Branching on symmetry in a 2-RDM bound: 4 electrons in 4 orbitals of thymine with its C8–O9 bond stretched to 1.85 Å

Thymine (C₅H₆N₂O₂, SMILES Cc1c[nH]c(=O)[nH]c1=O, with its heavy atoms numbered from the left), with its C8–O9 bond stretched from 1.21 to 1.85 Å. We keep 4 electrons in 4 localized RHF/6-31G orbitals, and freeze the other 62. Filled in the mean field: 1 = p(N7), 2 = σ(C8–O9). Empty: 3 = σ*(C8–O9), 4 = p(C8).

H = Σ h_pq E_pq + ½ Σ (pq|rs)(E_pq E_rs − δ_qr E_ps), where E_pq = a_p†a_q + b_p†b_q, and a and b annihilate up and down electrons. Our bounds are for this finite model, defined by these rounded integrals, with h_pq = h_qp, (pq|rs) = (qp|rs) = (rs|pq) and all others zero. All energies are in millihartree.
h11 = −1678, h22 = −1738, h33 = −1097, h44 = −1370, h14 = −21, h23 = −171
(11|11) = 560, (11|22) = 282, (11|33) = 231, (11|44) = 369, (22|22) = 606, (22|33) = 528, (22|44) = 457, (33|33) = 672, (33|44) = 356, (44|44) = 519
(12|12) = 5, (13|13) = 2, (14|14) = 66, (23|23) = 154, (24|24) = 46, (34|34) = 18
(11|14) = −90, (11|23) = 55, (22|14) = 63, (22|23) = 64, (33|14) = 42, (33|23) = −104, (44|14) = 51, (44|23) = 111
(12|13) = 3, (12|24) = 15, (12|34) = 9, (13|24) = 8, (13|34) = 5, (14|23) = 22, (24|34) = 27

We want a narrow window on the energy E of the lowest singlet. Does symmetry help more than further positivity conditions? The variational 2-RDM (two-electron reduced density matrix) lower bound, or bootstrap, is a semidefinite program. Its unknowns are the one- and two-body moments (expectation values), and it minimizes ⟨H⟩ under conditions that the true state meets. The moments that it finds, the minimizer, need not be those of any state. They can be taken real, and averaged over spin rotations and the changes of orbitals' signs that leave H unchanged. We start with the sum rules ⟨N⟩ = 4, ⟨E_pq N⟩ = 4⟨E_pq⟩ and ⟨S²⟩ = 0, and with ⟨O†O⟩ ≥ 0 for every O that removes two electrons (the P condition), adds two (Q) or moves one (G). Our plan from the start is to branch on a symmetry. In the first step we compare that with some cheap conditions, and then we set a target for the gap. At each later step we try further conditions, going on to larger ones, up to a limit, if none gains much. We shortlist them by their results, and from that list keep the cheapest that meets the target, or else the cheapest that gains at least half as much as the best.

For orbital 1, say, α1 = a1†a1, β1 = b1†b1, α1′ = 1 − α1, n1 = E11, m1 = 2 − n1, S1 is its spin, and z1, s1 and d1 project on zero, single and double occupation. A configuration lists the number of electrons in each orbital. The upper bound comes from a trial state, here the lowest singlet eigenvector, at −4577.439. Its main configurations, with their weights rounded down, are 2200 96.9%, 2020 1.9%, 0202 0.36%, 2110 0.27%, 2002 0.20%, 1111 0.18%. Numbers are computed in floating point unless they are called proved. Proved bounds are rounded outwards. Unproved energies and gains can be off by 1 in their last digit, as we round them so that they add up. Working uses the printed numbers, an expectation value given without working uses the unrounded moments, and a 0 may be a small number rounded.

Step 1. P, Q and G give −4578.491, which leaves a gap of 1.052. We show a few of the moments, rounded, in units of 10⁻⁴. We mostly pick ones that differ a lot from the trial state's, or that a test below depends on.
moment | meaning | trial state | minimizer
d4 | p(C8) doubly occupied | 58 | 66
m1m2 | holes in p(N7) times holes in σ(C8–O9) | 28 | 99
m1n3 | holes in p(N7) times electrons in σ*(C8–O9) | 28 | 92
n3n4 | electrons in σ*(C8–O9) times electrons in p(C8) | 28 | 94
S2·S4 | spin correlation of σ(C8–O9) and p(C8) | 4 | 12
E41² | a pair from p(N7) to p(C8) | −1221 | −1344
E41E32 | electrons from p(N7) to p(C8) and from σ(C8–O9) to σ*(C8–O9) | −654 | −909
Against the trial state, the minimizer changes the terms of H that move no electrons by +2.16. Among the others, it saves most on moving two electrons from p(N7) and σ(C8–O9) to σ*(C8–O9) and p(C8) (−0.95), then a pair from p(N7) to p(C8) (−0.81), then an electron from σ(C8–O9) to σ*(C8–O9) (−0.75).
With K = n3 + n4 electrons excited, ⟨K(K − 1)⟩/⟨K⟩ would be 1 for double excitations alone. It is 0.96 in the trial state and 1.17 in the minimizer, whose excitations come in larger bunches.

To find the numbered tests, we scan thousands of simple inequalities at the minimizer, and pick a few that it breaks, favouring short ones with a large estimated gain.

(1) The spin of σ(C8–O9) can couple to p(C8) only while that holds one electron, and S2·S4 is −¾ in a singlet and ¼ in a triplet. So S2·S4 ≤ ¼ s4.
⟨¼ s4 − S2·S4⟩ = ¼(32) − 12 = −4, which is impossible. The trial state gives 3.5.

Erdahl's T1 condition is ⟨O†O + OO†⟩ ≥ 0 for any sum O of products of three annihilators. The three-body terms cancel. Braces limit O to some orbitals. Three sets in braces give the orbitals for each of O's three factors. Doublet or quartet limits O to that spin. We can ask that a few orbitals have a positive reduced density matrix, with only the electron numbers and spins that the other orbitals can complete. Its higher moments are new unknowns, shared with any other condition on those orbitals.
A condition's cost is its number of Lagrange multipliers: one for an equation or inequality, and r(r + 1)/2 for each spin block with r rows, which makes 424 for P, Q and G. Its least eigenvalue is that of its matrix at the current minimizer, in the moments' units, with a row for each distinct product of operators. Its gain is the rise in the bound when we add it and solve again. A density matrix has a row for each allowed state. Higher moments are chosen to make the least eigenvalue as large as possible, even where kept conditions share them.
To search for good orbitals for a type of condition, we estimate the gains of many choices, solve with up to three of the most promising, and list the best. Other candidates may just take the orbitals of a numbered test. In all we solve with 8 conditions, and list 4.
condition | cost | least eigenvalue | gain
T1 on {1,2} | 3 | 9714 | 0.000
T1 on {2}{3}{1,4} | 13 | −11 | 0.197
density matrix of {2,4} | 15 | −2.1 | 0.051
doublet T1 on {2}{1,4}{2,3} | 21 | −11 | 0.458

Now consider symmetry. Every term of H changes the number of electrons in {1,4} by an even amount, so an eigenstate can be taken to have a definite parity there, which is that of the number of singly occupied orbitals.
{1,4} is even in the trial state, which requires −s1 + s4 = 0. The minimizer has ⟨−s1 + s4⟩ = −40 + 32 = −8, which shows that it mixes in the other parity.

We can add the density matrix of such a set with both parities, or branch: solve once with only its even states and once with only its odd ones, and take the lower of the two bounds.
orbitals | both parities | even | odd | gain
{1,4} | −4578.467 | −4578.233 | −4187.740 | 0.258
As planned, we branch on {1,4}, which gains less than the best of the conditions above, even though we put a low cap on their cost. The density matrix with both parities already gives 0.024 of that gain. Adding all of T1 instead would gain 1.039 at a cost of 220. The odd branch is already above the trial state, so only the even one needs more work, and its gap is 0.794. We set a target of 0.07. From now on, a density matrix keeps only the states that can occur in that branch.

Step 2. The unit is now 10⁻⁵.
moment | meaning | trial state | minimizer
z1 | p(N7) empty | 381 | 497
m1m2 | holes in p(N7) times holes in σ(C8–O9) | 277 | 720
m1n3 | holes in p(N7) times electrons in σ*(C8–O9) | 277 | 720
m2n3 | holes in σ(C8–O9) times electrons in σ*(C8–O9) | 8263 | 8582
E41² | a pair from p(N7) to p(C8) | −12212 | −13457
⟨K(K − 1)⟩/⟨K⟩ is 1.11, against 0.96 in the trial state.

(2) W = 3 S1·S4 − 5 S1·S3 vanishes unless p(N7) has an unpaired electron. If only orbital 4 has one too, W ≥ −9/4, and if only 3 has, W ≥ −5/4. If both have, W is −½ in the quartet and −3 or 4 in the doublets. So W ≥ −3 s1.
⟨3 s1 + 3 S1·S4 − 5 S1·S3⟩ = 3(299) + 3(−200) − 5(91) = −158, which is impossible. The trial state gives 237. Mixing in 158/395 ≈ 40% of the trial state would repair it, so alone it can close at most that much of the gap.

(3) The spin of p(N7) can't pair fully with σ(C8–O9) and p(C8) at once. They have spin j ≤ 1, and its product with a spin ½ is at least −(j + 1)/2. So S1·(S2 + S4) ≥ −s1.
⟨s1 + S1·S2 + S1·S4⟩ = 299 + (−116) + (−200) = −17, which is impossible. The trial state gives 35.

(4) This tests the amplitude for moving two electrons from p(N7) and σ*(C8–O9) to σ(C8–O9) and p(C8) with the T1 operators u = a2a3b4, v = a1a3b3 and w = a1a4b4, writing (u,v) for ⟨u†v + vu†⟩.
(u,u) = ⟨α2α3β4 + α2′α3′β4′⟩ = ⟨α2′ − α2′α3 − α2′β4 + α3β4⟩ = 2407 − 2248 − 358 + 215 = 16
(v,v) = ⟨α1α3β3 + α1′α3′β3′⟩ = ⟨α1′ − α1′α3 − α1′β3 + α3β3⟩ = 647 − 149 − 210 + 2039 = 2327
(w,w) = ⟨α1α4β4 + α1′α4′β4′⟩ = ⟨α1′ − α1′α4 − α1′β4 + α4β4⟩ = 647 − 639 − 505 + 649 = 152
(u,v) = ⟨a2†b4†b3a1⟩ = −358
(u,w) = ⟨a1†a4†a3a2⟩ = −36
(v,w) = ⟨a4†b4†b3a3⟩ = 532
For O = 4u + v − w, (O,O) = 16(16) + 2327 + 152 + 8(−358) − 8(−36) − 2(532) = −905, which is impossible. The trial state gives 162. So alone it can close at most 905/1067 ≈ 85% of the gap.

T2 is like T1, but for products of a creator followed by two annihilators.
We solve with 13 conditions, and list 8.
condition | cost | least eigenvalue | gain
(2) alone | 1 | – | 0.036
(4) alone | 1 | – | 0.219
quartet T2 on {1,2} | 3 | 72 | 0.000
T1 on {1,2} | 3 | 97082 | 0.000
(4) with any coefficients | 6 | −58 | 0.267
(3) for every choice of orbitals | 12 | – | 0.014
T1 on {2}{3}{1,4} | 13 | −72 | 0.148
doublet T1 on {2}{1,4}{2,3} | 21 | −108 | 0.491
We keep (4) with any coefficients, and the gap falls to 0.527.

Step 3. The unit is now 10⁻⁴.
moment | meaning | trial state | minimizer
m1m2 | holes in p(N7) times holes in σ(C8–O9) | 28 | 131
m1n3 | holes in p(N7) times electrons in σ*(C8–O9) | 28 | 131
m2n3 | holes in σ(C8–O9) times electrons in σ*(C8–O9) | 826 | 846
E32 | an electron from σ(C8–O9) to σ*(C8–O9) | −641 | −639
E41² | a pair from p(N7) to p(C8) | −1221 | −1286
⟨K(K − 1)⟩/⟨K⟩ is 1.28, against 0.96 in the trial state.

(5) This tests the amplitude for moving an electron from σ(C8–O9) to σ*(C8–O9) with the T1 operators u = a1a2b3, v = a1a3b3 and w = a1a4b4.
(u,u) = ⟨α1α2β3 + α1′α2′β3′⟩ = ⟨β3 + α1′α2′ − α1′β3 − α2′β3⟩ = 224 + 27 − 36 − 202 = 13
(v,v) = ⟨α1α3β3 + α1′α3′β3′⟩ = ⟨α1′ − α1′α3 − α1′β3 + α3β3⟩ = 62 − 30 − 36 + 201 = 197
(w,w) = ⟨α1α4β4 + α1′α4′β4′⟩ = ⟨α1′ − α1′α4 − α1′β4 + α4β4⟩ = 62 − 59 − 47 + 63 = 19
(u,v) = ⟨−a3†a2α1′ + a3†a2β3⟩ = −(−6) + 58 = 64
(u,w) = ⟨a4†b4†b3a2⟩ = 18
(v,w) = ⟨a4†b4†b3a3⟩ = 58
For O = 8u − 2v − w, (O,O) = 64(13) + 4(197) + 19 − 32(64) − 16(18) + 4(58) = −465, which is impossible. The trial state gives 87. So alone it can close at most 465/552 ≈ 84% of the gap.

We solve with 15 conditions, and list 7.
condition | cost | least eigenvalue | gain
(5) alone | 1 | – | 0.079
T1 on {1,2} | 3 | 9734 | 0.000
quartet T2 on {1,2} | 3 | 6.5 | 0.000
(5) with any coefficients | 6 | −6.6 | 0.089
T1 on {2,3}{2,4}{2,4} | 22 | −4.1 | 0.097
T1 on {2,3,4} | 37 | −13 | 0.161
T2 on {2,3}†{3}{1,4} | 46 | −9.2 | 0.173
We keep (5) with any coefficients, and the gap falls to 0.438.

Step 4.
moment | meaning | trial state | minimizer
m1m2 | holes in p(N7) times holes in σ(C8–O9) | 28 | 78
m1n3 | holes in p(N7) times electrons in σ*(C8–O9) | 28 | 78
m2n4 | holes in σ(C8–O9) times electrons in p(C8) | 108 | 155
E41² | a pair from p(N7) to p(C8) | −1221 | −1269
E41E32 | electrons from p(N7) to p(C8) and from σ(C8–O9) to σ*(C8–O9) | −654 | −740
Against the trial state, the minimizer changes the terms of H that move no electrons by +0.95. Among the others, it saves most on moving a pair from p(N7) to p(C8) (−0.31), then two electrons from p(N7) and σ(C8–O9) to σ*(C8–O9) and p(C8) (−0.31), then an electron from σ(C8–O9) to σ*(C8–O9) (−0.28).
⟨K(K − 1)⟩/⟨K⟩ is 1.12, against 0.96 in the trial state.

(6) This tests the amplitude for moving a pair from σ(C8–O9) to σ*(C8–O9) with the T1 operators u = a1b2a3, v = a2b2a4, w = a1a3b3 and x = a3b3a4.
(u,u) = ⟨α1β2α3 + α1′β2′α3′⟩ = ⟨α3 + α1′β2′ − α1′α3 − β2′α3⟩ = 25
(v,v) = ⟨α2β2α4 + α2′β2′α4′⟩ = ⟨α4 + α2′β2′ − α2′α4 − β2′α4⟩ = 219
(w,w) = ⟨α1α3β3 + α1′α3′β3′⟩ = ⟨α1′ − α1′α3 − α1′β3 + α3β3⟩ = 220
(x,x) = ⟨α3β3α4 + α3′β3′α4′⟩ = ⟨1 − α3 − β3 − α4 + α3β3 + α3α4 + β3α4⟩ = 9713
(u,v) = ⟨a2†a4†a3a1⟩ = −47
(u,w) = ⟨b3†b2α1′ − b3†b2α3⟩ = −67
(u,x) = ⟨−a4†b3†b2a1⟩ = 262
(v,w) = 0
(v,x) = ⟨a3†b3†b2a2⟩ = −1382
(w,x) = ⟨−a4†a1 + a4†a1α3 + a4†a1β3⟩ = −208
For O = 19u + 10v + 6w + x, (O,O) = 361(25) + 100(219) + 36(220) + 9713 + 380(−47) + 228(−67) + 38(262) + 120(0) + 20(−1382) + 12(−208) = −4758, which is impossible. The trial state gives 706.

We solve with 10 conditions, and list 5.
condition | cost | least eigenvalue | gain
T1 on {1,2} | 3 | 9712 | 0.000
quartet T2 on {1,2} | 3 | 11 | 0.000
(6) for every choice of orbitals | 24 | – | 0.137
T1 on {1,4}{2,3}{2,3} | 39 | −15 | 0.326
T2 on {2,3}†{3}{1,4} | 46 | −5.9 | 0.095
We keep T1 on {1,4}{2,3}{2,3}, and the gap falls to 0.112.

Step 5. The unit is now 10⁻⁵.
moment | meaning | trial state | minimizer
m1 | holes in p(N7) | 1071 | 1111
m1n4 | holes in p(N7) times electrons in p(C8) | 1834 | 1924
E41 | an electron from p(N7) to p(C8) | 4713 | 4761
E42² | a pair from σ(C8–O9) to p(C8) | −8832 | −9208
E42E43 | electrons from σ(C8–O9) to p(C8) and from σ*(C8–O9) to p(C8) | 331 | 355

(7) This tests the amplitude for moving two electrons from σ(C8–O9) and σ*(C8–O9) to p(C8) with the T1 operators u = a1a2b3, v = a1a4b4 and w = a2b2a4.
(u,u) = ⟨α1α2β3 + α1′α2′β3′⟩ = ⟨β3 + α1′α2′ − α1′β3 − α2′β3⟩ = 2179 + 44 − 96 − 1970 = 157
(v,v) = ⟨α1α4β4 + α1′α4′β4′⟩ = ⟨α1′ − α1′α4 − α1′β4 + α4β4⟩ = 556 − 534 − 429 + 607 = 200
(w,w) = ⟨α2β2α4 + α2′β2′α4′⟩ = ⟨α4 + α2′β2′ − α2′α4 − β2′α4⟩ = 757 + 2148 − 267 − 297 = 2341
(u,v) = ⟨a4†b4†b3a2⟩ = 178
(u,w) = ⟨a4†b2†b3a1⟩ = 110
(v,w) = ⟨−a1†b4†b2a2⟩ = −118
For O = 16u − 14v − w, (O,O) = 256(157) + 196(200) + 2341 − 448(178) − 32(110) + 28(−118) = −4835, which is impossible. The trial state gives 2069. So alone it can close at most 4835/6904 ≈ 70% of the gap.

A triangle inequality says that the probabilities of an occupation pattern on three spin orbitals and of its opposite have a nonnegative sum.
We solve with 11 conditions, and list 6.
condition | cost | least eigenvalue | gain
(7) alone | 1 | – | 0.028
T1 on {1,2} | 3 | 96995 | 0.000
quartet T2 on {1,2} | 3 | 75 | 0.000
(7) with any coefficients | 6 | −11 | 0.030
T1 on {1,2,4} | 37 | −18 | 0.073
all triangle inequalities | 112 | 0 | 0.000
We keep T1 on {1,2,4}, and the gap falls to 0.039.

T2′ extends T2 by letting each of its two squares add its own single annihilators, on any of the same orbitals, to O.
That meets the target. Without branching, the same additions and the density matrix of {1,4} with both parities would leave 0.048. For comparison, the even branch would leave 0.011 with all of T1 at a cost of 220, or 0.000 with all of T2′ at a cost of 2928.

For the conditions that we kept, the Lagrange multipliers write H as a constant plus terms with nonnegative expectation values (a sum-of-squares certificate, too long to print). Rounding them and the trial state, checking in exact arithmetic and rounding the result outwards proves that the odd branch is at least −4187.740, and that −4577.479 ≤ E ≤ −4577.439.
Evaluating the certificate in the trial state shows where the remaining gap is, rounded so as to add up: 0.017 in P, 0.003 in Q, 0.018 in G and 0.001 in T1 on {1,2,4}. The other conditions have under 0.001 each.